Counting the vibrational levels of ³⁹K–¹²⁹Xe

Let ρ = r/(5.4 Å) > 0 be the scaled separation in ³⁹K–¹²⁹Xe, and u = 1/ρ. Without rotation, in cm⁻¹,

H = −B d²/dρ² + V, B = 0.01932, V = −302.2u⁶ + 286.7u⁸ − 57.1u¹⁰ + 3.7u¹².

B belongs to the reduced mass 29.92 daltons. V was fitted to counterpoise-corrected CCSD(T) energies in a diffuse triple-zeta basis from 4.4 to 13.0 Å (rms error 7% of the depth), so its coefficients are not the true long-range constants. The rounded numbers define H, whose continuum starts at 0.

Bound the number N of negative eigenvalues, and the scattering length of this model. All claims are about this model, not about experiment.

Bounds on the scattering length, and figures marked "at least" or "at most", are rounded outwards (lower ones down, upper ones up).

The substitution ψ(ρ) = ρφ(u) turns ⟨H⟩/B into ∫(φ′² + qφ²)du, where bound states have φ(0) = 0, and

q = V/(Bu⁴) ≈ −15640u² + 14840u⁴ − 2955u⁶ + 191.5u⁸.

The long tail is now a finite well, since q ≥ 0 beyond u ≈ 1.19058. Bargmann's bound is the integral of u|q| over that well, about 7856.99 − 7043.89 + 1491.41 − 109.59 = 2194.92, so N ≤ 2194.

The curve Au¹⁰ − Cu⁶ is solvable at zero energy, by u·exp(−√(A/B)u⁴/4) times Laguerre polynomials, and gains a level each time C/√(AB) passes 5, 13, 21, …. It lies under V for A = 7.9 and C = 302.2, as 286.7u² − 65u⁴ + 3.7u⁶ ≥ 0. Then C/√(AB) = 773.53, so N ≤ 97.

By Sturm's oscillation theorem, N is the number of nodes of the solution of φ″ = qφ that decays into the repulsive wall; it need not vanish at u = 0. Enclose q between staircases and integrate from a point beyond which q ≥ 0. The higher staircase, started with φ = 0, raises H and can only lose nodes. The lower one, started with φ′ = 0, can only gain them. On 5 steps of 0.24, with the phase 0.24√(−q) of each step in units of π:

u | q at most | phase | nodes so far | q at least | phase | nodes so far
1.2 to 0.96 | 250 | – | 0 | −3990 | 4.83 | 5
0.96 to 0.72 | −3980 | 4.82 | 5 | −4680 | 5.23 | 10
0.72 to 0.48 | −2850 | 4.08 | 9 | −4520 | 5.14 | 15
0.48 to 0.24 | −850 | 2.23 | 11 | −2860 | 4.09 | 19
0.24 to 0 | 0 | – | 11 | −860 | 2.24 | 22

These staircases give 11 ≤ N ≤ 22. Once the two counts agree, no level crosses zero between the staircases, and the scattering length −5.4φ′(0)/φ(0) Å lies between theirs. Starting from u = 1.4:

steps | N | scattering length (Å) | time
16 | 16 to 19 | no bound | 40 ms
64 | 17 to 18 | no bound | 100 ms
256 | 17 to 18 | no bound | 20 ms
1024 | 17 | [−103, −39] | 60 ms
4096 | 17 | [−70, −55] | 200 ms
16384 | 17 | [−63.6, −59.9] | 900 ms
65536 | 17 | [−62.21, −61.30] | 3.6 s

So ³⁹K–¹²⁹Xe has exactly 17 vibrational levels in this model. Bargmann's integral is 129 times that, and the solvable curve has 80 too many. The semiclassical count, the integer part of ∫√(−q)du/π + 3/8 = 17.900, is right. Gribakin and Flambaum's estimate of the length is 28.8658(1 − tan 17.4004296π) = −60.384 Å, which is too high by at least 0.91 Å. Some other isotopes, with 65536 steps:

pair | B | semiclassical | N | scattering length (Å)
³⁹K–¹³¹Xe | 0.01925 | 17.93 | 17 | [−108.6, −106.6]
³⁹K–¹³²Xe | 0.01922 | 17.95 | 17 | [−145.4, −142.3]
⁴⁰K–¹³¹Xe | 0.01888 | 18.10 | 18 | [113.91, 114.70]
⁴¹K–¹²⁹Xe | 0.0186 | 18.24 | 18 | [60.57, 60.76]

Gaps and ratios use the printed bounds unless stated. Intermediate decimals and uncertified values are each rounded from full precision.